An image state above a dielectric film

A film of thickness d = 2 and permittivity 1.5 lies on a metal, so v = 0.05/z + 0.24Σ (−0.2)ⁿ⁻¹/(z + 2n) over n ≥ 1. In atomic units H = −½ d²/dz² + V on the continuum z > 0, with a hard wall at 0 and V = −v. Enclose E, the second level.

Bounds are rounded outwards (lower ones down, upper ones up), and coefficients so as to raise the parabola. Gaps and percentages come from the printed numbers.

Near 0, v ≈ 0.05/z + 0.1094, and far out v ≈ 0.25/z − (1/3)/z². Since V ≥ −0.25/z, the Coulomb level with one node, n = 2, gives E ≥ −0.25²/(2·2²) = −1/128. V is concave in z², so it lies below the parabola −0.00697 + 0.0000008452z² that touches at z = 52. Its frequency is ω = √0.0000016904, so E ≤ −0.00697 + 3.5ω ≤ −0.00241.

Some values, each from the unrounded v:
z | z·v | V | parabola
0.9 | 0.117 | −0.130 | −0.00697
3 | 0.176 | −0.0587 | −0.00696
8 | 0.215 | −0.0268 | −0.00692
20 | 0.234 | −0.0117 | −0.00663
30 | 0.239 | −0.00798 | −0.00621
50 | 0.244 | −0.00487 | −0.00486
80 | 0.246 | −0.00307 | −0.00156
200 | 0.248 | −0.00124 | 0.0268

Temple's E ≥ ⟨H⟩ − variance/(ρ − ⟨H⟩) needs a floor ρ under all but two levels. Counting nodes in a staircase below V gives ρ = −0.0029.

Lehmann's and Ritz's bounds from z (1 + (α − 0.05)z)exp(−αz), with a geometric sequence of α chosen afresh in each row. The moments (uncertified) are Ritz's, and the variance is that of the mixture with the highest Temple bound. Gaps are relative to the binding at the best upper bound.
functions | first α | ratio | ⟨z⟩ | ⟨v⟩ | variance | lower | upper | gap/binding | seconds, given the α
2 | 0.064 | 3 | 36.3 | 0.00899 | 1.0e-6 | −0.00604 | −0.00567 | 0.064 | 0.02
3 | 0.089 | 2 | 31.2 | 0.0106 | 1.5e-7 | −0.005855 | −0.005805 | 0.0086 | 0.02
4 | 0.09 | 2 | 31.1 | 0.0106 | 3.4e-8 | −0.005818 | −0.005806 | 0.0021 | 0.02
6 | 0.1 | 1.5 | 31.0 | 0.0105 | 3.6e-10 | −0.00580932 | −0.00580920 | 2.1e-5 | 0.03
9 | 0.1 | 1.3 | 31.0 | 0.0105 | 1.6e-10 | −0.005809233 | −0.005809217 | 2.8e-6 | 0.04
13 | 0.06 | 1.3 | 31.0 | 0.0105 | 7.6e-14 | −0.005809224504 | −0.005809224478 | 4.5e-9 | 0.05

So −0.005809224504 ≤ E ≤ −0.005809224478. Half of the variance comes from z < 2.5 with two functions, and from z < 3.2 with 13. Relative to the binding energy, the earlier lower bound falls short of the best upper one by 34% (Coulomb). The state is bound by about 158 meV, 1.6 nm above the wall on average.

Varying d:
d | parabola | lower | upper
0.7 | −0.00249 | −0.0067553 | −0.0067552
1.4 | −0.00245 | −0.0061720 | −0.0061714
2 | −0.00241 | −0.0058093 | −0.0058092
2.8 | −0.00237 | −0.0054336 | −0.0054335
5.6 | −0.00223 | −0.0045860 | −0.0045859